Is there a gap in a four-state chain with the moves 02 ↔ 32, 11 ↔ 22 and 21 ↔ 23?

Each site of an infinite chain has the states |0⟩, |1⟩, |2⟩, |3⟩, and H = Σhᵢ, where hᵢ acts on 2 consecutive sites as P₁ + P₂ + P₃ + P₄, with orthogonal projectors on
P₁: 2|02⟩ − 3|32⟩
P₂: |11⟩ − 2|22⟩
P₃: 2|21⟩ − |23⟩
P₄: the span of |01⟩, |13⟩
Bound Δ, the infimum of the positive spectrum over all finite defects and domain walls between zero-energy states.

All bounds are rounded outwards (lower ones down, upper ones up). The percentage width comes from the printed bounds, as does the percentage after “at least”, which is rounded down.

Up to period 3, the repeating patterns on which no term acts are 0, 3, 03, 003, 031 and 033.

Upper bounds. H maps a finite defect in such patterns only to other shapes and positions of it, and any positive level among these is at least Δ. A search of thousands of defects for low levels gave these examples:
- …000 11 000…, …000 22 000…, …000 322 000… and …000 311 000… form a closed class, which stays in place. On it 65H = [[78,−26,0,0], [−26,72,−30,0], [0,−30,97,−26], [0,0,−26,13]]. Here the lowest level is at most 0.06559, a root of 325x⁴ − 1300x³ + 1625x² − 650x + 36.
- …333 12102 000…, …333 12302 000…, …333 12132 000… and …333 12332 000… form a closed class, which stays in place. On it 65H = [[72,−26,−30,0], [−26,33,0,−30], [−30,0,162,−26], [0,−30,−26,58]]. Here the lowest level is at most 0.03661, a root of 65x³ − 260x² + 228x − 8.
- …000 1102 000… belongs to a closed class of 18 shapes, which stays in place. Here the lowest level is at most 0.00989117.

On 3 sites, h₁+h₂ splits the strings on which it acts into connected classes. Those with the lowest nonzero levels are:
001 (and 9 more with this spectrum): 1
002 032 (and 5 more with this spectrum): [[4,−6], [−6,9]]/13, eigenvalues 0, 1
011 022 311 322: [[78,−26,0,0], [−26,72,0,−30], [0,0,13,−26], [0,−30,−26,97]]/65, characteristic polynomial 325x⁴ − 1300x³ + 1625x² − 650x + 36, eigenvalues 0.0656, 0.644, 1.36, 1.93
102 132: [[4,−6], [−6,22]]/13, characteristic polynomial 13x² − 26x + 4, eigenvalues (13 − 3√13)/13, (13 + 3√13)/13
111 113 122 221 223: [[2,0,−2,−2,0], [0,6,0,0,−2], [−2,0,4,0,0], [−2,0,0,8,−2], [0,−2,0,−2,5]]/5, characteristic polynomial (x − 1)(625x⁴ − 2500x³ + 3100x² − 1200x + 64), eigenvalues 0.0631, 0.597, 1, 1.40, …
112 211 222 231: [[1,0,−2,0], [0,5,−2,−2], [−2,−2,8,0], [0,−2,0,1]]/5, characteristic polynomial x(x − 1)(5x² − 10x + 1), eigenvalues 0, (5 − 2√5)/5, 1, (5 + 2√5)/5
202 212 232: [[20,0,−30], [0,52,−26], [−30,−26,58]]/65, characteristic polynomial x(65x² − 130x + 56), eigenvalues 0, (65 − 3√65)/65, (65 + 3√65)/65
213 233: [[9,−2], [−2,1]]/5, characteristic polynomial 5x² − 10x + 1, eigenvalues (5 − 2√5)/5, (5 + 2√5)/5

Lower bounds. Let εₘ be the least nonzero level of m consecutive terms with open ends. Terms more than 1 apart commute, so their products are ≥ 0, and ‖h‖ ≤ 1. Squaring the block and adding its translates, as Knabe did, then gives Δ ≥ (mεₘ − 1)/(m − 1), which no length below makes positive. More flexibly, a semidefinite program makes Σᵢⱼhᵢhⱼ/(m − |i − j|) − γΣhᵢ/m + Y⊗1 − 1⊗Y ≥ 0 on the block, where Y acts on the excited states of m − 1 terms, within each class of strings that they connect. Over all translates Y cancels and only distant products are missing, so H² ≥ γH and Δ ≥ γ.
m | largest matrix | εₘ ≥ | in the class of | unknowns in Y | γ | seconds
2 | 5 | 0.0631 | 111 | 5 | fails (≈ −0.80) | 0.04
3 | 14 | 0.00840 | 1102 | 63 | fails (≈ −0.14) | 0.1
4 | 44 | 0.00840 | 11020 | 557 | 0.00703 | 2
5 | 143 | 0.00840 | 110200 | 4870 | 0.00989115 | 29

What mattered at m = 4. Each version of that inequality is limited by a worst block state (uncertified), whose products at distance 0, 1, … add up to about the best γ, in units of its energy. With Y = 0 it has 26, 51, 23, ≈0% of its energy on successive terms, whereas Y forces equal shares.
version | % of its energy in the leading parts of h | products by distance | γ
Y = 0 | P₂: 72, P₃: 27, P₁: 1, the rest: <1 | 1.000, −1.333, 0.022, ≈0 | none
no products beyond distance 1 | P₂: 82, P₃: 9, P₁: 6, P₄: 3 | 1.000, −1.279 | none
full | P₂: 86, P₃: 11, P₄: 2, P₁: 1 | 1.0000, −1.1664, 0.1647, 0.0087 | 0.00703

So 0.00989115 ≤ Δ ≤ 0.00989117, a width of under 0.001% of the upper bound. The level ε₅ ≤ 0.00841, with 29, 51, 20, ≈0, ≈0% of its energy on successive terms (averaged over its degenerate states), lies at least 14% below Δ: the ends put it inside the bulk gap.